Bound states of a waveguide junction with three leads

· · · · · · · ↑ ·
· · · · · · · A B
↑ · C · D · E F ·
G H I J K L M · ·
· N O P Q · · · ·
R S · · · · · · ·
↓ · · · · · · · ·

The lettered columns are 1, 1, 1, 1, 2, 2, 2, 2 and 1 wide, and the rows, from the top, 1, 1, 1, 1 and 1 high. Each arrow continues its row or column to infinity. With hard walls, bound the eigenvalues λₙ of −∇² below the continuum.

Bounds are rounded outwards (lower ones down, upper ones up). Gaps and binding energies come from the printed numbers.

The leads are 1 and 2 wide, so the continuum's edge is π²/4 = 2.467401. Hersch's method gives each shared border its own number p, and adds p∫ψ² over that border to the energy on one side and −p∫ψ² on the other, which changes nothing in total. Each piece then separates into intervals with these Robin coefficients at their ends (∞ at walls), and λ₁ is at least the lowest piece's level. The table gives each interval's two coefficients and its ground state, with rounded constants and coordinates measured within the piece, and adds up the exact levels, each rounded down.

piece | x ends: ground state | y ends: ground state | level ≥
A | (∞, 2.79): sin(1.35x) | (−0.08, 0.54): cos(0.600y + 0.13) | 1.811 + 0.360 = 2.171
B | (−2.79, ∞): sinh(2.77(1−x)) | (∞, ∞): sin(πy) | −7.663 + 9.869 = 2.206
C | (∞, ∞): sin(πx) | (−2.79, ∞): sinh(2.77(1−y)) | 9.869 − 7.663 = 2.206
D | (∞, ∞): sin(πx/2) | (−1.09, ∞): sinh(0.524(1−y)) | 2.467 − 0.275 = 2.192
E | (∞, 0.77): sin(1.09x) | (−0.65, ∞): sin(0.990(1−y)) | 1.193 + 0.979 = 2.172
F | (−0.77, ∞): sinh(0.672(2−x)) | (∞, 0.08): sin(1.62y) | −0.452 + 2.624 = 2.172
G | (∞, −2): sinh(1.92x) | (∞, 2.77): sin(2.42y) | −3.668 + 5.870 = 2.202
H | (2, −1.06): sinh(0.954x + 0.52) | (0.34, ∞): sin(1.76(1−y)) | −0.911 + 3.102 = 2.191
I | (1.06, −0.05): cos(0.841x − 0.90) | (0.06, 2.79): sin(1.21(1−y) + 0.41) | 0.706 + 1.466 = 2.172
J | (0.05, −0.59): cosh(0.829x + 0.060) | (0.21, ∞): sin(1.69(1−y)) | −0.689 + 2.870 = 2.181
K | (0.59, 2.77): sin(0.913(2−x) + 0.32) | (0.49, 1.09): cos(1.16y − 0.40) | 0.833 + 1.337 = 2.170
L | (−2.77, 1.22): cosh(2.77(2−x) + 0.47) | (∞, ∞): sin(πy) | −7.674 + 9.869 = 2.195
M | (−1.22, ∞): sinh(1.20(2−x)) | (∞, 0.65): sin(1.90y) | −1.441 + 3.611 = 2.170
N | (∞, −0.4): sin(1.26x) | (1.86, −0.34): sin(0.762y + 0.39) | 1.598 + 0.581 = 2.179
O | (0.4, −0.41): cosh(0.418x + 1.9) | (∞, −0.06): sin(1.53y) | −0.175 + 2.345 = 2.170
P | (0.41, −0.18): cos(0.381x − 0.82) | (∞, −0.21): sin(1.42y) | 0.144 + 2.028 = 2.172
Q | (0.18, ∞): sin(0.886(2−x)) | (∞, −0.49): sin(1.18y) | 0.784 + 1.382 = 2.166
R | (∞, −2): sinh(1.92x) | (2.77, ∞): sin(2.42(1−y)) | −3.668 + 5.870 = 2.202
S | (2, ∞): sin(2.29(1−x)) | (∞, −1.86): sinh(1.75y) | 5.239 − 3.067 = 2.172

The leads at G and R, with p = −2.77, have π² − 2.77² ≥ 2.196 and the lead at A, with p = −0.54, has π²/4 − 0.54² ≥ 2.175. So λ₁ ≥ 2.166.

Cutting off a lead 1.5 widths down with a Robin wall of coefficient κ leaves a tail that costs at least its threshold minus κ². So λₙ is at least the smaller of that and the cut region's n-th level, which finite elements bound by Lehmann–Goerisch. The same functions, with tails that decay at the rate κ, give upper bounds. Binding is the edge minus the upper bound.

n | widest lead's κ | lower | upper | binding/edge | gap/binding
1 | 0.3522 | 2.34311 | 2.34326 | 5.03% | 0.12%

Neumann cuts at the arrows' tails (Robin ones in narrower leads) leave level 2 at or above 2.630, so exactly one level lies below the edge. The maps give the trial probabilities in percent (uncertified).

n = 1, with under 1% in the leads:
 ·  ·  ·  ·  ·  ·  · <1 <1
 ·  · <1  ·  6  · <1 <1  ·
<1  1  7 13 38 <1 <1  ·  ·
 ·  1  5 11 18  ·  ·  ·  ·
<1 <1  ·  ·  ·  ·  ·  ·  ·